The mixture A₃B₂C₂ in a one-dimensional trap, with contact forces

Three bosons A of mass 6, two bosons B of mass 2 and two bosons C of mass 1 move in ℝ, each with p²/2m + ½mx² (ħ = ω = 1). A pair at distance r has V = 0.5δ(r) for AA, V = δ(r) for AB, V = 0.25δ(r) for AC, V = −0.5δ(r) for BB, V = 0.5δ(r) for BC and V = 0.25δ(r) for CC. E is the ground-state energy.

Bounds, including those on the pairs' levels, are rounded outwards (lower ones down, upper ones up). The gap and percentages come from the printed numbers.

The total mass is 18 + 4 + 2 = 24. Post's identity makes H − 1/2 a sum of pair terms ½wp² + ½kr² + V, with k = mm′/24 and w = (m + m′)²/(24mm′). For gδ(r) the lowest level is η√(wk), where 2Γ(¾ − η/2)/Γ(¼ − η/2) = −γ and γ = g/(w³k)^¼.
pair | number | k | w | √(wk) | γ | η | level ≥
AA | 3 | 3/2 | 1/6 | 0.5000 | 1.732 | 1.0441 | 0.5220
AB | 6 | 1/2 | 2/9 | 0.33333 | 3.6742 | 1.23521 | 0.4117
AC | 6 | 1/4 | 49/144 | 0.29167 | 0.79356 | 0.83409 | 0.2432
BB | 1 | 1/6 | 1/6 | 0.16667 | −3.000 | −4.47277 | −0.7455
BC | 4 | 1/12 | 3/16 | 0.1250 | 3.266 | 1.2088 | 0.1511
CC | 1 | 1/24 | 1/6 | 0.08333 | 2.121 | 1.0999 | 0.0916
So E ≥ 0.5 + 3 × 0.5220 + 6 × 0.4117 + 6 × 0.2432 − 0.7455 + 4 × 0.1511 + 0.0916 = 5.9459.

The internal kinetic energy of A₃, B₂ and C₂ can be reshared, since any normalized mix of pᵢ − P/N, pⱼ − P′/N′ and two species' relative momentum is conjugate to r, with P and P′ their total momenta. A share s from N bosons of total mass M gives like pairs w = 4s/M, and n unlike pairs √w = Σ√(s(N − 1)²/Mn) + √((M + M′)²/24MM′n). A gives 0.665 (was 3/4) to AA, 0.295 (was 1/6) to AB and 0.04 (was 1/12) to AC; B gives 0.458 (was 3/4) to AB, 0.503 (was 1/6) to BB and 0.039 (was 1/12) to BC; C gives 0.553 (was 3/4) to AC, 0.342 (was 1/6) to BC and 0.105 (was 1/12) to CC (0.15 s to optimize).
pair | w, rounded down | √(wk) | γ | η | level ≥
AA | 0.665 × 2/9 ≥ 0.14777 | 0.4708 | 1.896 | 1.0692 | 0.5033
AB | [√(0.295 × 1/27) + √(0.458 × 1/24) + √(121/2592)]² ≥ 0.21043 | 0.3244 | 3.828 | 1.2440 | 0.4035
AC | [√(0.04 × 1/27) + √(0.553 × 1/12) + √(25/324)]² ≥ 0.28189 | 0.2655 | 0.9139 | 0.8693 | 0.2307
BB | 0.503 × 1 ≥ 0.50300 | 0.2895 | −1.3102 | −0.7460 | −0.2160
BC | [√(0.039 × 1/16) + √(0.342 × 1/8) + √(3/64)]² ≥ 0.22338 | 0.1364 | 2.864 | 1.1776 | 0.1606
CC | 0.105 × 2 ≥ 0.21000 | 0.09354 | 1.7837 | 1.0523 | 0.0984
Now E ≥ 0.5 + 3 × 0.5033 + 6 × 0.4035 + 6 × 0.2307 − 0.2160 + 4 × 0.1606 + 0.0984 = 6.3399.

From above take exp(−½Σar²), with a = 0.81 for AA, 0.13 for AB, 0.2 for AC, 0.58 for BB, 0.0001 for BC and 0.011 for CC. A pair has ⟨r²⟩ = (1/2)R and ⟨δ⟩ = 1/√(πR), where R is its resistance in a network of conductances a. Modes within A have stiffness 3 × 0.81 + 2 × 0.13 + 2 × 0.2 = 3.09, within B have stiffness 3 × 0.13 + 2 × 0.58 + 2 × 0.0001 = 1.5502 and within C have stiffness 3 × 0.2 + 2 × 0.0001 + 2 × 0.011 = 0.6222. Energies are rounded up.
pair | R | (1/4)a(1/m + 1/m′) | (1/4)kR | ⟨V⟩ | all such pairs
AA | 2/3.09 ≈ 0.64725 | 0.0675 | 0.2428 | 0.3507 | 1.9830
AB | (2/3)/3.09 + (1/2)/1.5502 + 1/0.7804 ≈ 1.820 | 0.0217 | 0.2275 | 0.4183 | 4.0050
AC | (2/3)/3.09 + (1/2)/0.6222 + 1/1.2004 ≈ 1.852 | 0.0584 | 0.1158 | 0.1037 | 1.6674
BB | 2/1.5502 ≈ 1.290 | 0.1450 | 0.0538 | −0.2483 | −0.0495
BC | (1/2)/1.5502 + (1/2)/0.6222 + 1/0.4731 ≈ 3.240 | 0.0001 | 0.0675 | 0.1568 | 0.8976
CC | 2/0.6222 ≈ 3.214 | 0.0055 | 0.0335 | 0.0787 | 0.1177
With the centre of mass, E ≤ 9.1212.

So 6.3399 ≤ E ≤ 9.1212. The gap 2.7813 is 54% of the trial state's Σ|⟨V⟩| = 5.14, and resharing closed 12% of Post's. Gaussians of the unrounded widths overshoot the reshared levels by totals of 0.4418 for AA, 1.6273 for AB, 0.1611 for AC, 0.1190 for BB, 0.3237 for BC and 0.0301 for CC, leaving 0.0783 for the trial state's extra kinetic energy and rounding. Repulsion wins, as E is above the free 3.5.

Changing only AB gives:
V for AB | A's share to AB | Post | reshared | upper
−δ(r) | 0.895 | −9.988 | −6.137 | 0.078
0.5δ(r) | 0.204 | 5.596 | 6.021 | 7.755
2δ(r) | 0.372 | 6.187 | 6.579 | 11.364